Sums of squares for a spin-½ chain with XXZ, ZXX, XZZ, ZZX and X terms

Each site n ∈ ℤ has a spin ½, with Pauli matrices Xₙ, Yₙ, Zₙ, and

H = Σₙ [XₙXₙ₊₁Zₙ₊₂ + ZₙXₙ₊₁Xₙ₊₂ − XₙZₙ₊₁Zₙ₊₂ − ZₙZₙ₊₁Xₙ₊₂ − 0.25 Xₙ].

Bound the ground-state energy per site, e, by writing H as a constant plus squares.

Bounds are rounded outwards (lower ones down, upper ones up), but values after ≈ are rounded to the nearest. Gaps come from the printed numbers.

Term by term, e ≥ −4.25. Anticommuting terms do better, with a term shared among its translates where that helps: (0.5X₁X₂Z₃ − 0.5X₁Z₂Z₃ + 0.5X₃X₄Z₅ − 0.5X₃Z₄Z₅)² = 1 and (0.5Z₁X₂X₃ − 0.5Z₁Z₂X₃ + 0.5Z₃X₄X₅ − 0.5Z₃Z₄X₅)² = 1, which leaves −0.25X₁, so e ≥ −0.25 − 1 − 1 = −2.25.

A square A†A has a nonnegative mean, and a Pauli string's lies in [−1, 1]. Write ≃ for equality once summed over translates.
A = 4 − 3X₃ + 2X₁X₂Z₃ − 2Z₂Z₃X₄ has A†A = 33 − 24X₃ + 16X₁X₂Z₃ − 16Z₂Z₃X₄ ≃ 33 − 24X₁ + 16X₁X₂Z₃ − 16Z₁Z₂X₃.
B = 2 − X₁Z₂Z₃ + Z₁X₂X₃ − X₂Z₃Z₄ + Z₂X₃X₄ has B†B = 8 − 4X₁Z₂Z₃ + 4Z₁X₂X₃ − 4X₂Z₃Z₄ + 4Z₂X₃X₄ ≃ 8 − 8X₁Z₂Z₃ + 8Z₁X₂X₃.
C = 2 + X₁X₂Z₃ − Z₁Z₂X₃ + X₂X₃Z₄ − Z₂Z₃X₄ has C†C = 8 + 4X₁X₂Z₃ − 4Z₁Z₂X₃ + 4X₂X₃Z₄ − 4Z₂Z₃X₄ ≃ 8 + 8X₁X₂Z₃ − 8Z₁Z₂X₃.
The summand of H is then ≃ (1/96) A†A + (1/8) B†B + (5/48) C†C − 209/96, so e ≥ −209/96 ≈ −2.1771.

Matrix-product states of bond dimension χ give e ≤ −1.676 (χ = 2), −1.767 (χ = 4) and −1.771 (χ = 8 to 32). From its unrounded means, the best has ⟨A†A⟩ = 4.2, ⟨B†B⟩ = 1.576 and ⟨C†C⟩ = 1.576. With their weights these contribute 0.044 + 0.197 + 0.164 = 0.405, which up to rounding is its excess over −209/96. The best product state found has −1.593, which puts the correlation energy at about 0.178. Gaps to −1.771 below are fractions of that.

A semidefinite program finds the best squares built from all strings, of limited length, in a window of sites, with leftover terms of H bounded by their size:

most factors | most sites spanned | window | strings | e ≥ | gap | time
1 | 1 | 4 | 13 | −4.25 | 14× | 0.01 s
1 | 1 | 12 | 37 | −4.25 | 14× | 0.02 s
2 | 2 | 4 | 40 | −2.132 | 203% | 0.02 s
2 | 2 | 10 | 112 | −2.066 | 166% | 0.3 s
2 | 3 | 6 | 100 | −1.923 | 85% | 0.2 s
3 | 3 | 4 | 112 | −2.132 | 203% | 0.1 s
3 | 3 | 6 | 208 | −1.917 | 82% | 2 s
2 | 3 | 10 | 184 | −1.897 | 71% | 2 s

So −1.897 ≤ e ≤ −1.771. The lower bound comes from the row (2, 3, 10), by a separate certificate that is not printed. The row (2, 3, 6) falls from −1.923 to −1.987 when the squares may not use Zₙ anywhere, −1.987 without Xₙ, −1.943 without ZₙZₙ₊₂, −1.942 without XₙXₙ₊₂, −1.941 without XₙXₙ₊₁, −1.940 without ZₙZₙ₊₁, −1.934 without XₙZₙ₊₁ and −1.934 without ZₙXₙ₊₁. Other strings, which it uses no more than these, were not tested.

uncertified mean | best row's optimum | trial state
XₙXₙ₊₁Zₙ₊₂ | −0.462 | −0.410
ZₙXₙ₊₁Xₙ₊₂ | −0.462 | −0.410
XₙZₙ₊₁Zₙ₊₂ | 0.451 | 0.393
ZₙZₙ₊₁Xₙ₊₂ | 0.451 | 0.393
Xₙ | 0.282 | 0.664